Choosing moments to bound the energy of a C₁₂H₁₂ hydrocarbon with one hexagon in the Pariser–Parr–Pople model

The molecule is C₁₂H₁₂, with the SMILES C=CC=CC1=CC(=C)C=CC1=C. Its 12 carbons, numbered in that order, have one π orbital each, and the 12 bonds are 1–2–…–8, 9–10–11–12, 5–11 and 7–9. The Hamiltonian is H = −t Σ hᵢⱼ + U Σ nᵢ↑nᵢ↓ + Σ Vᵢⱼ(nᵢ − 1)(nⱼ − 1), where hᵢⱼ = Σσ (c†ᵢσ cⱼσ + h.c.) hops along a bond. Here t = 2.4 eV and U = 11.26 eV. The geometry is idealized as flat, with bonds of 1.4 Å, regular rings, radial bonds from the rings and 120° angles in the chains; 1–2–3–4, 2–3–4–5 and 3–4–5–11 are trans. The last sum has each pair of atoms once. At r Å apart, Vᵢⱼ is Ohno's form U/√(1 + (Ur/14.4)²) rounded to 0.01 eV, which at the shortest distances gives 7.59 eV at 1.40 Å, 5.25 eV at 2.425 Å and 4.68 eV at 2.80 Å.

E₀ is the lowest energy of this finite lattice model with 12 π electrons. Which of 11 families of constraints raise a lower bound on it most?

Bounds are rounded outwards (lower ones down, upper ones up), and in the table of candidates, shares between 1.5% and 2% are rounded down. Unless stated otherwise, gaps and percentages come from the printed numbers.

The Hückel levels are ±5.467, ±4.099, ±3.528, ±2.779, ±1.364 and ±0.638 eV, so 12 free electrons close a shell below a gap of 1.276 eV, at a total of −35.75 eV. With the interaction, the best determinant found, which breaks spin symmetry with |n↑ − n↓| up to 0.69, gives E₀ ≤ −23.5880 eV, and a Lanczos vector of spin 0 over 853,776 determinants gives E₀ ≤ −25.3490 eV. Their difference, 1.7610 eV, serves as the correlation energy.

A ground state makes the matrix ⟨A†B⟩ positive semidefinite for A, B in any list of operators, and has ⟨A†(Σnᵢ − 12)⟩ = 0, so the least ⟨H⟩ under these conditions is a lower bound. The first list has 1, cᵢσ, nᵢ, nᵢ↑nᵢ↓, cᵢ↑cᵢ↓, the spins Sᵢ and their adjoints. Averaging over spin rotations and particle–hole conjugation leaves 312 unknown moments, and the bound is −35.7482 eV, which up to rounding is no better than dropping the interaction. No state has the optimal moments found. They make atom 2 empty, single and double with probabilities p₀ = 0.000, p₁ = 1.000 and p₂ = 0.000, for which Cauchy–Schwarz limits √(⟨h₁₂⟩² + ⟨h₂₃⟩²) to √(8p₁)(√p₀ + √p₂) = 0.00, yet they have √(1.737² + 0.972²) = 1.99.

At atom 5 the equations of motion are
  [c₅↑, H] = −2.4c₄↑ − 2.4c₆↑ − 2.4c₁₁↑ + 11.26n₅↓c₅↑ + φc₅↑,
  [n₅↓c₅↑, H] = 11.26n₅↓c₅↑ + φn₅↓c₅↑ − 2.4(n₅↓c₄↑ − S⁻₅c₄↓ + c†₄↓c₅↑c₅↓) − 2.4(n₅↓c₆↑ − S⁻₅c₆↓ + c†₆↓c₅↑c₅↓) − 2.4(n₅↓c₁₁↑ − S⁻₅c₁₁↓ + c†₁₁↓c₅↑c₅↓),
where φ = 7.59(n₄ − 1) + 7.59(n₆ − 1) + 7.59(n₁₁ − 1) + 5.25(n₃ − 1) + … is the potential of the other atoms.
They suggest some of these 11 candidates, each taken together with adjoints, spin-rotated images and i ↔ j:
- Hubbard operators: nᵢ↓cᵢ↑ on the 12 atoms
- singlet pairs: cᵢ↑cⱼ↓ − cᵢ↓cⱼ↑ on the 12 bonds
- triplet pairs: cᵢ↑cⱼ↑ on the 12 bonds
- spin-dressed electrons: Sᶻᵢcⱼ↑ + S⁻ᵢcⱼ↓ on the 12 bonds
- charge-dressed electrons: nᵢcⱼ↑ on the 12 bonds
- pair-dressed holes: c†ⱼ↓cᵢ↑cᵢ↓ on the 12 bonds
- electron triples: cᵢ↑cᵢ↓cⱼ↑ on the 12 bonds
- exchange operators: Sᵢ·Sⱼ on the 12 bonds
- distant charge dressings: nᵢcₖ↑ on the 15 pairs i, k two bonds apart
- distant pair dressings: c†ₖ↓cᵢ↑cᵢ↓ on the 15 pairs i, k two bonds apart
- two-site density matrices: ρ ⪰ 0 on the 12 bonds

Each round tries every candidate left. The table gives the share of the remaining gap that it closes, and the best is kept. A row ends when its family is kept, and too large means over 3500 moments. Nothing tried in round 6 reaches 2%, so we stop there. Figures for sets whose bounds aren't printed use unrounded values.

candidate | round 1 | round 2 | round 3 | round 4 | round 5 | round 6
Hubbard operators | 54%
singlet pairs | 30% | 0% | 0% | 0% | 0% | <0.1%
triplet pairs | 0% | 0% | 0% | 0% | 0% | 0%
spin-dressed electrons | 0% | 10% | 23% | 28%
charge-dressed electrons | 42% | 48%
pair-dressed holes | 31% | 1.6% | 18% | 18% | 17%
electron triples | 0% | 7% | 0.2% | 1% | 0% | 0.1%
exchange operators | 0% | 0% | 0% | 0% | 0% | 0%
distant charge dressings | 0% | 29% | 42%
distant pair dressings | 0% | 11% | 3% | 9% | too large | too large
two-site density matrices | 25% | 7% | 0% | 0% | 0% | 0%

round | added | moments | largest block | seconds for the kept set | E₀ ≥ | gap/correlation energy
1 | Hubbard operators | 408 | 24 | 0.1 | −30.0946 | 269%
2 | charge-dressed electrons | 765 | 48 | 0.5 | −27.7943 | 139%
3 | distant charge dressings | 1506 | 78 | 3.1 | −26.7792 | 81%
4 | spin-dressed electrons | 2299 | 102 | 8.0 | −26.3776 | 58%
5 | pair-dressed holes | 3296 | 126 | 16 | −26.1985 | 48%

The distant charge dressings work together with the Hubbard operators: they raise the bound by under 0.001 eV in round 1, but by 1.385 eV in round 2. Once the Hubbard operators are in, the gain from pair-dressed holes falls from 3.253 eV to 0.079 eV. Leaving one family out of the final set multiplies its gap by 1.92 (Hubbard operators), 3.4 (charge-dressed electrons), 1.92 (distant charge dressings), 1.38 (spin-dressed electrons) and 1.21 (pair-dressed holes).

Here are some uncertified moments of the optima found, beside the trial state's. Spin correlations are left out where the energy needn't fix them yet.

moment | round 1 | round 2 | round 5 | trial state
⟨n₁↑n₁↓⟩ | 0.126 | 0.135 | 0.146 | 0.153
⟨n₂↑n₂↓⟩ | 0.197 | 0.182 | 0.185 | 0.182
⟨n₃↑n₃↓⟩ | 0.194 | 0.180 | 0.181 | 0.180
⟨n₄↑n₄↓⟩ | 0.178 | 0.182 | 0.180 | 0.179
⟨n₅↑n₅↓⟩ | 0.224 | 0.198 | 0.205 | 0.201
⟨n₆↑n₆↓⟩ | 0.182 | 0.161 | 0.174 | 0.183
⟨n₇↑n₇↓⟩ | 0.226 | 0.204 | 0.206 | 0.203
⟨h₁₂⟩ | 1.559 | 1.598 | 1.616 | 1.684
⟨h₂₃⟩ | 1.081 | 0.964 | 0.908 | 0.809
⟨h₃₄⟩ | 1.420 | 1.448 | 1.468 | 1.550
⟨h₄₅⟩ | 1.007 | 0.987 | 0.919 | 0.796
⟨h₅₆⟩ | 1.262 | 1.270 | 1.315 | 1.405
⟨h₅,₁₁⟩ | 0.901 | 0.845 | 0.818 | 0.780
⟨h₆₇⟩ | 1.081 | 1.012 | 0.968 | 0.891
⟨S₁·S₂⟩ | – | – | −0.399 | −0.424
⟨S₂·S₃⟩ | – | – | −0.147 | −0.108
⟨S₃·S₄⟩ | – | – | −0.335 | −0.360
⟨S₄·S₅⟩ | – | – | −0.146 | −0.100
⟨S₅·S₆⟩ | – | – | −0.264 | −0.289
⟨S₅·S₁₁⟩ | – | – | −0.111 | −0.091

With the multipliers checked in interval arithmetic, the families kept give −26.1985 ≤ E₀ ≤ −25.3490 eV. For the plain Hubbard model on the same graph, in units of t, here is the bracket with the first list and Hubbard operators, and the share of it that one more family closes.

model | Hubbard, U = 1t | Hubbard, U = 2t | Hubbard, U = 4t
E₀ ≤ | −12.158 | −9.934 | −6.825
E₀ ≥ | −12.358 | −10.498 | −7.919
singlet pairs | 0% | 0% | 0%
triplet pairs | 0% | 0% | 0%
spin-dressed electrons | 52% | 55% | 54%
charge-dressed electrons | 20% | 18% | 19%
pair-dressed holes | 12% | 9% | 7%
electron triples | 0% | 0% | 0%
exchange operators | 0% | 0% | 0%
distant charge dressings | 16% | 9% | 4%
distant pair dressings | 13% | 7% | 3%
two-site density matrices | 0% | 0% | 0%